Relaxation rate of a kinetically constrained spin chain

In equilibrium the sites of an infinite chain independently hold 0 or 1, with probabilities 1/3 and 2/3. Site i is redrawn at rate 1 in the surroundings 0·00, 0·01, 0·10, 0·11, 1·01 and at rate 2 in the surroundings 1·10, 1·11 (the dot is site i), and is frozen otherwise. Bound the generator's gap Δ.

All bounds are rounded outwards (lower ones down, upper ones up). The percentage width comes from the printed bounds, as does the percentage after “at least”, which is rounded down.

Minus the generator is H = Σhᵢ, where hᵢ = g(1 − average over site i), and the rate g depends on the context, which is written with a dot for that site. A site with 11 on its right is always mobile, so that string can spread to free any site, and only constants are invariant.

On 2 free sites (in parentheses) between fixed ones, the nonzero blocks of H are
0(00,01,10,11)00: [[4,−2,−2,0], [−1,3,0,−2], [−1,0,1,0], [0,−1,0,1]]/3, characteristic polynomial x(x − 1)(3x² − 6x + 1), eigenvalues 0, (3 − √6)/3, 1, (3 + √6)/3
0(00,01,10,11)01: [[4,−2,−2,0], [−1,3,0,−2], [−1,0,3,−2], [0,−1,−1,2]]/3, eigenvalues 0, 1 (×2), 2
0(00,01,10,11)10 (and 1 more with this spectrum): [[4,−2,−2,0], [−1,3,0,−2], [−1,0,5,−4], [0,−1,−2,3]]/3, characteristic polynomial x(x − 1)(3x² − 12x + 11), eigenvalues 0, 1, (6 − √3)/3, (6 + √3)/3
1(00,01,11)00: [[2,−2,0], [−1,5,−4], [0,−2,2]]/3, eigenvalues 0, 2/3, 7/3
1(00,01,10,11)01: [[2,−2,0,0], [−1,5,0,−4], [0,0,2,−2], [0,−2,−1,3]]/3, characteristic polynomial x(x − 1)(3x² − 9x + 4), eigenvalues 0, (9 − √33)/6, 1, (9 + √33)/6
1(00,01,10,11)10 (and 1 more with this spectrum): [[4,−2,−2,0], [−1,5,0,−4], [−1,0,5,−4], [0,−2,−2,4]]/3, eigenvalues 0, 4/3, 5/3, 3

On 3 free sites, the slowest blocks of H are
0(000,001,010,011,100,101,110,111)00: [[6,−2,−2,0,−2,0,0,0], [−1,5,0,−2,0,−2,0,0], [−1,0,3,0,0,0,−2,0], [0,−1,0,3,0,0,0,−2], [−1,0,0,0,3,−2,0,0], [0,−1,0,0,−1,6,0,−4], [0,0,−1,0,0,0,1,0], [0,0,0,−1,0,−2,0,3]]/3, characteristic polynomial x(x − 1)(81x⁶ − 729x⁵ + 2502x⁴ − 4092x³ + 3219x² − 1035x + 62), eigenvalues 0, 0.0764, 0.711, 1, 1.21, …
1(000,001,010,011,100,101,110,111)00: [[4,−2,−2,0,0,0,0,0], [−1,5,0,−2,0,−2,0,0], [−1,0,5,0,0,0,−4,0], [0,−1,0,5,0,0,0,−4], [0,0,0,0,2,−2,0,0], [0,−1,0,0,−1,6,0,−4], [0,0,−2,0,0,0,2,0], [0,0,0,−2,0,−2,0,4]]/3, characteristic polynomial x(729x⁷ − 8019x⁶ + 35235x⁵ − 78921x⁴ + 94806x³ − 58194x² + 15092x − 720), eigenvalues 0, 0.0605, 0.619, 0.987, 1.81, …

A short certificate, checked exactly, is M = 0.45{h₁,h₂} + 0.55{h₂,h₃} + {h₁,h₃} + ΣᵢΣ_P aᵢ(P) g(P) Pᵢ ≥ 0, where h = Σg(P) P, with one projector P for each context:
context | g | a₁, a₂, a₃ | g − Σa
0·00 | 1 | −0.53, 0.75, 0.57 | 0.21
0·01 | 1 | 0.94, −0.41, 0.26 | 0.21
0·10 | 1 | 0.35, 0.14, 0.3 | 0.21
0·11 | 1 | 0.3, 0.15, 0.34 | 0.21
1·01 | 1 | 1.18, −0.5, 0.11 | 0.21
1·10 | 2 | 0.58, 1.25, −0.04 | 0.21
1·11 | 2 | 1.1, 0.75, −0.06 | 0.21
The anticommutators have total weight 1 at each distance up to 2, as in H², and farther terms commute and have products ≥ 0. So the translates of M add up to at most H² − 0.21H, and Δ ≥ 0.21.

Upper bounds. A test function Σₓe^(ikx)uₓ gives Δ ≤ f/S, its Dirichlet form over its variance, per site. Below, [w] is 1 where the string w occurs and 0 elsewhere. For u = [100] at k = π, f sums probability × rate × |change|² over one direction of each move that contributes: 00(1→0)00 2/243 × 1/3 × 1; 10(1→0)01 8/243 × 1/3 × 1; 10(1→0)1 8/81 × 1/3 × 1; 1(1→0)01 8/81 × 1/3 × 1. S is the Fourier sum of the covariances at all distances, and both come from unrounded values. The best few distinct bounds from each length of string, with k the best multiple of π/2 or π/3 for each u:
u | mean | covariance at distance 0, 1, … | k | S | f | Δ ≤
[0] | 1/3 | 2/9 | 0 | 2/9 | 74/243 | 37/27
[00] | 1/9 | 8/81, 2/81 | 0 | 4/27 | 44/243 | 11/9
[10] | 2/9 | 14/81, −4/81 | π | 22/81 | 86/243 | 43/33
[000] | 1/27 | 26/729, 8/729, 2/729 | 0 | 46/729 | 70/729 | 35/23
[100] | 2/27 | 50/729, −4/729, −4/729 | π | 50/729 | 58/729 | 29/25
[1000] | 2/81 | 158/6561, −4/6561, −4/6561, −4/6561 | π | 166/6561 | 218/6561 | 109/83
[10001] | 4/243 | 956/59049, −16/59049, −16/59049, −16/59049, … | π | 1004/59049 | 1744/59049 | 436/251
[110001] | 8/729 | 0.0109, −64/531441, −64/531441, −64/531441, … | π/3 | 0.01128 | 0.02463 | 2.19
Optimizing u on 2, 3, 7, 9 sites (2, 4, 64, 256 parameters, 0.5 s) gives Δ ≤ 1.11, 0.920, 0.817465, 0.817464 at k = 0, π, π, π.

Lower bounds. Let εₘ be the least nonzero level of m consecutive terms with the worst fixed boundary. Terms more than 2 apart commute, so their products are ≥ 0, and ‖h‖ ≤ 2. Squaring the block and adding its translates, as Knabe did, then gives Δ ≥ (mεₘ − 2² × 2)/(m − 2), which no length below makes positive. More flexibly, a semidefinite program makes Σᵢⱼhᵢhⱼ/(m − |i − j|) − γΣhᵢ/m + Y⊗1 − 1⊗Y ≥ 0 on the block, where Y acts on the excited states of m − 1 terms, within each class of strings that they connect. Over all translates Y cancels and only distant products are missing, so H² ≥ γH and Δ ≥ γ.
m | largest matrix | εₘ ≥ | that boundary | unknowns in Y | γ | seconds
3 | 8 | 0.0604 | 1…00 | 45 | 0.254 | 0.05
4 | 16 | 0.0671 | 1…00 | 224 | 0.8093 | 0.08
5 | 32 | 0.0675 | 1…00 | 960 | 0.81703 | 0.5
6 | 64 | 0.0675 | 1…00 | 3968 | 0.817456 | 11
7 | 128 | 0.0675 | 1…00 | – | not run | 0.06
8 | 256 | 0.0675 | 1…00 | – | not run | 0.3

What mattered at m = 5. Each version of that inequality is limited by a worst block state (uncertified), whose products at distance 0, 1, … add up to about the best γ, in units of its energy. With Y = 0 it has ≈0, 1, 18, 49, 32% of its energy on successive terms, whereas Y forces equal shares.
version | % of its energy in the leading contexts | products by distance | γ
Y = 0 | 0·00: 82, 0·10: 8, 1·10: 5, 1·01: 4, the rest: 1 | 1.055, −1.180, −0.078, 0.019, 0.001 | none
no products beyond distance 2 | 1·01: 30, 0·01: 21, 0·11: 13, 0·00: 11, the rest: 25 | 1.169, −0.056, −0.363 | 0.749
full | 1·01: 31, 0·01: 20, 0·11: 12, 0·00: 12, the rest: 25 | 1.177, −0.061, −0.346, 0.043, 0.005 | 0.81703

So 0.817456 ≤ Δ ≤ 0.817464, a width of under 0.001% of the upper bound. The level ε₈ ≤ 0.0676, with ≈0, ≈0, ≈0, <1, 1, 17, 49, 33% of its energy on successive terms, lies at least 91% below Δ: the ends put it inside the bulk gap.